Weighted Anderson clusters for the spin-½ Heisenberg tetramerized chain

Each cell n ∈ ℤ has spins aₙ, bₙ, cₙ and dₙ of length ½ (ħ = 1), and

H = Σₙ [aₙ·bₙ + bₙ·cₙ + cₙ·dₙ + 0.5 dₙ·aₙ₊₁].

Bound the ground-state energy per cell, e, by sharing each coupling among its copies in a finite cluster, equally and then optimally.

Gaps and percentage ranges come from the printed, rounded bounds, and the ranges are rounded outwards (lower ends down, upper ends up).

If the translates of K add up to H, then e is at least K's lowest level. All bounds are verified and rounded outwards. On the consecutive sites a₁, b₁, c₁, d₁, a₂ (written a₁…a₂), equal shares give

K = a₁·b₁ + b₁·c₁ + c₁·d₁ + (1/2) d₁·a₂.

The sectors of K begin at −1.692 for total spin ½ (5 multiplets), −0.860 for 3/2 (4) and 0.875 for 5/2 (1). So e ≥ −1.692.

On a₁…c₂, equal shares give

K = (1/2) (a₁·b₁ + a₂·b₂ + b₁·c₁ + b₂·c₂ + d₁·a₂) + c₁·d₁.

The sectors of K begin at −1.713 for total spin ½ (14 multiplets), −1.213 for 3/2 (14), −0.457 for 5/2 (6) and 0.875 for 7/2 (1). So e ≥ −1.713.

The lowest multiplet has ⟨a₁·b₁⟩ = −0.70 and ⟨a₂·b₂⟩ = −0.45; ⟨b₁·c₁⟩ = −0.19 and ⟨b₂·c₂⟩ = −0.54. To first order, moving part of a positive coupling to a copy with a higher mean raises the level. Optimizing and rounding gives

K = 0.25 a₁·b₁ + 0.75 a₂·b₂ + 0.65 b₁·c₁ + 0.35 b₂·c₂ + c₁·d₁ + 0.5 d₁·a₂.

The sectors of K begin at −1.661 for total spin ½, −1.420 for 3/2, −0.523 for 5/2 and 0.875 for 7/2. So e ≥ −1.661.

Matrix-product states of bond dimension χ give e ≤ −1.569 (χ = 2), −1.6475 (χ = 4) and −1.64836 (χ = 8 to 48). For 13 of the 36 clusters tried, picked by their results, the table has the lower bound with equal shares, that level's total spin, and the bound with optimized shares. A gap is the distance to −1.64836 as a fraction of |e| ≈ 1.64836.

cluster | spins | states | equal shares | total spin | gap | optimized | gap | time
a₁…a₂ | 5 | 32 | −1.692 | ½ | 2.6% | −1.692 | 2.6% | 0.01 s
d₁…a₃ | 6 | 64 | −1.678 | 0 | 1.8% | −1.678 | 1.8% | 0.01 s
a₁…c₂ | 7 | 128 | −1.713 | ½ | 3.9% | −1.661 | 0.77% | 0.05 s
a₁…d₂ | 8 | 256 | −1.688 | 0 | 2.4% | −1.661 | 0.77% | 0.05 s
a₁…a₃ | 9 | 512 | −1.672 | ½ | 1.4% | −1.6523 | 0.24% | 0.06 s
a₁…b₃ | 10 | 1024 | −1.686 | 0 | 2.3% | −1.6523 | 0.24% | 0.1 s
b₁…c₃ | 10 | 1024 | −1.676 | 0 | 1.7% | −1.6541 | 0.35% | 0.1 s
c₁…d₃ | 10 | 1024 | −1.686 | 0 | 2.3% | −1.6523 | 0.24% | 0.1 s
d₁…a₄ | 10 | 1024 | −1.660 | 0 | 0.71% | −1.6521 | 0.23% | 0.1 s
a₁…c₃ | 11 | 2048 | −1.688 | ½ | 2.4% | −1.6503 | 0.12% | 0.1 s
b₁…a₄ | 12 | 4096 | −1.687 | 0 | 2.3% | −1.6503 | 0.12% | 0.3 s
a₁…a₄ | 13 | 8192 | −1.664 | ½ | 0.95% | −1.64920 | 0.051% | 0.4 s
d₁…a₅ | 14 | 16384 | −1.6564 | 0 | 0.49% | −1.64911 | 0.045% | 1 s

So −1.64911 ≤ e ≤ −1.64836. The lower bound comes from the row d₁…a₅, by a separate certificate that is not printed. Optimized, a₁…a₃ already beats the −1.6564 of 14 spins with equal shares. The cluster b₁…c₃, which cuts a₁·b₁ on the left and c₃·d₃ on the right, leaves an optimized gap of 0.00574, which is 1.5 times the 0.00374 of d₁…a₄, which cuts c₁·d₁ on the left and a₄·b₄ on the right. On a₁…c₃ optimizing gains 0.0377. With the rest kept equal, reweighting aₙ·bₙ, bₙ·cₙ and cₙ·dₙ alone recovers over 99.9% of the unrounded gain; dₙ·aₙ₊₁ alone, 3% (separate gains need not add up).

On d₁…a₅, the rounded shares below, listed from left to right, prove e ≥ −1.64929. This cluster's −1.64911 in the table above uses the shares before rounding. At the optimum, some state of the lowest level gives all copies of a term one mean. The means are uncertified.

term | copies' means at equal shares | new shares | common mean at the optimum | trial state
aₙ·bₙ | −0.62, −0.66, −0.65 | 0.14, 0.53, 0.33 | −0.654 | −0.656
bₙ·cₙ | −0.28, −0.26, −0.28 | 0.23, 0.54, 0.23 | −0.269 | −0.266
cₙ·dₙ | −0.65, −0.66, −0.62 | 0.33, 0.53, 0.14 | −0.654 | −0.656
dₙ·aₙ₊₁ | −0.25, −0.11, −0.11, −0.25 | 0.03, 0.22, 0.22, 0.03 | −0.146 | −0.140

The classical energy is −0.875, so fluctuations deepen it by 88.3 to 88.5%. Linear spin-wave theory gives −1.5343, above [−1.64911, −1.64836].

With coupling J on dₙ·aₙ₊₁, the cluster a₁…c₂ has these rounded best shares. The upper bounds use χ ≤ 16.

J | equal-share bound | shares of aₙ·bₙ | bₙ·cₙ | e ≥ | e ≤
0.25 | −1.673 | 0.2, 0.8 | 0.6, 0.4 | −1.6259 | −1.6234
0.75 | −1.787 | 0.25, 0.75 | 0.75, 0.25 | −1.732 | −1.695
1 | −1.894 | 0.25, 0.75 | 0.75, 0.25 | −1.829 | −1.772
1.5 | −2.176 | 0.25, 0.75 | 0.75, 0.25 | −2.098 | −2.068